Barta bounds for the 2pσ level of NH⁷⁺ at R = 0.4

An electron in ℝ³ has H = −½Δ − 7/r_A − 1/r_B in atomic units, with A and B fixed 0.4 apart. With ξ = (r_A+r_B)/0.4 and η = (r_B−r_A)/0.4, 2pσ is f(ξ)g(η), where f has no node and g has one node. We enclose its energy E without any integral.

Bounds are rounded outwards (lower ones down, upper ones up). Gaps come from the printed bounds.

For E = −(25/2)p², 2r_Ar_B(H−E) acts on fg as the sum of
X = −(ξ²−1)∂² − 2ξ∂ + p²(ξ²−1) − 3.2ξ and Y = −(1−η²)∂² + 2η∂ + p²(1−η²) − 2.4η.
X's lowest eigenvalue α and Y's second β grow with p and cancel at 2pσ, so α + β ≥ 0 at some p proves E ≥ −(25/2)p². Barta's inequality, applied between the nodes, keeps them within the ranges of Xf/f and Yg/g for trial functions with the right numbers of nodes. These ratios have poles unless Xf and Yg vanish at the nodes.

From below, take p = 0.8258, t = (ξ−1)/(ξ+1) in [0,1), and f = (ξ+1)^(0.9376) e^(−0.8258ξ)h(t). Then Xf/f has the term (1.6516×1.9376 − 3.2)ξ ≥ 0.00014016, and the rest is −2.48614 − 0.87909t − [t(1−t)²h″ + (1 − 3.428t − 0.8752t²)h′]/h. Put h = exp(∫v dt) with v = 0.2244. That makes the rest
−2.71054 − 0.16021t + 0.29711t² − 0.05036t³,
whose turning and end values are −2.71054 at t = 0, −2.73324 at 0.29 and −2.62400 at 1. Adding the ξ term's 0.00014016, α ≥ −2.7332.
Put g = (η−0.4792)exp(∫v dη) with v = ℓ + (η−0.4792)(0.0619 − 0.0146η), where ℓ ≈ 0.62204 has the least degree that makes Yg vanish at 0.4792. Then Yg/g = 0.68195 − 2.4η − 0.68195η² − (1−η²)(0.41981 + 0.05243η − 0.01255η² − 0.00201η³ + 0.00021η⁴) + 2η(0.59238 + 0.06890η − 0.0146η²) − (−2.47236 − 1.27328η − 0.1238η² + 0.0292η³), the last bracket coming from differentiating the factor (η−0.4792). That is
2.73450 + 0.00561η + 0.01201η² − 0.00396η³ − 0.01276η⁴ − 0.00201η⁵ + 0.00021η⁶,
whose turning and end values are 2.73432 at η = −1, 2.73521 at −0.79, 2.73386 at −0.23, 2.73964 at 0.66 and 2.73360 at 1. So β ≥ 2.7335, α + β ≥ 0.0003, and E ≥ −(25/2)(0.8258)² ≥ −8.525. Here and below, coefficients are shown rounded, but each step and value uses the exact ones.

From above, take p = 0.81, and f = (ξ+1)^(0.97) e^(−0.81ξ)h(t). Then Xf/f has the term (1.62×1.97 − 3.2)ξ ≤ −0.0086, and the rest is −2.541 − 0.941t − [t(1−t)²h″ + (1 − 3.3t − 0.94t²)h′]/h. Put h = exp(∫v dt) with v = 0.22. That makes the rest
−2.761 − 0.263t + 0.304t² − 0.048t³,
whose turning and end values are −2.761 at t = 0, −2.823 at 0.49 and −2.770 at 1. Adding the ξ term's −0.0086, α ≤ −2.77.
Put g = (η−0.48)exp(∫v dη) with v = ℓ + (η−0.48)(0.06 − 0.01η), where ℓ ≈ 0.624 has the least degree that makes Yg vanish at 0.48. Then Yg/g = 0.656 − 2.4η − 0.656η² − (1−η²)(0.419 + 0.057η − 0.008η² − 0.001η³ + 0.0001η⁴) + 2η(0.595 + 0.065η − 0.01η²) − (−2.479 − 1.267η − 0.12η² + 0.02η³)
= 2.716 + 0.0001η + 0.020η² + 0.018η³ − 0.008η⁴ − 0.001η⁵ + 0.0001η⁶,
whose turning and end values are 2.711 at η = −1, 2.718 at −0.56, 2.716 at −0.003 and 2.746 at 1. So β ≤ 2.75, α + β ≤ −0.02, and E ≤ −(25/2)(0.81)² ≤ −8.20.

At p = 0.8258, α's floor −2.7332 becomes −3.37 without the coefficient 0.2244. At p = 0.8258, β's floor 2.7335 becomes 2.21 with the node 0.4792 at 0.4292, 2.47 with the node 0.4792 at 0.5292, 2.55 without the coefficient 0.0619 and 2.6911 without the coefficient −0.0146. Without (ξ+1)^(0.9376), Xf/f would fall like −1.5484ξ and give no bound.

Tuning p, the nodes and the polynomials in the two exponents, of the listed degrees in t and η, gives these bounds on E. It starts from a fit to the finite-difference results below. The slack is how far the floors lie under α and β at the true p.
degrees | lower | upper | gap/(−E) | slack under α, β | time
0, 1 | −10.9 | −7.2 | 44% | 0.6, 0.2 | 60 ms
0, 2 | −10.2 | −7.5 | 32% | 0.6, 0.03 | 0.1 s
1, 3 | −8.53 | −8.37 | 1.9% | 0.007, 0.001 | 0.1 s
1, 4 | −8.52 | −8.38 | 1.6% | 0.007, 8×10⁻⁶ | 0.2 s
2, 5 | −8.4992 | −8.4945 | 0.055% | 0.001, 8×10⁻⁶ | 0.1 s
3, 7 | −8.49611 | −8.49587 | 0.0028% | 2×10⁻⁵, <10⁻⁶ | 0.2 s
4, 9 | −8.4960565 | −8.4960472 | 0.00011% | 2×10⁻⁶, <10⁻⁶ | 0.2 s

Finite differences, uncertified, give E ≈ −8.49605 and α = −β ≈ −2.734, with g vanishing at η ≈ 0.479.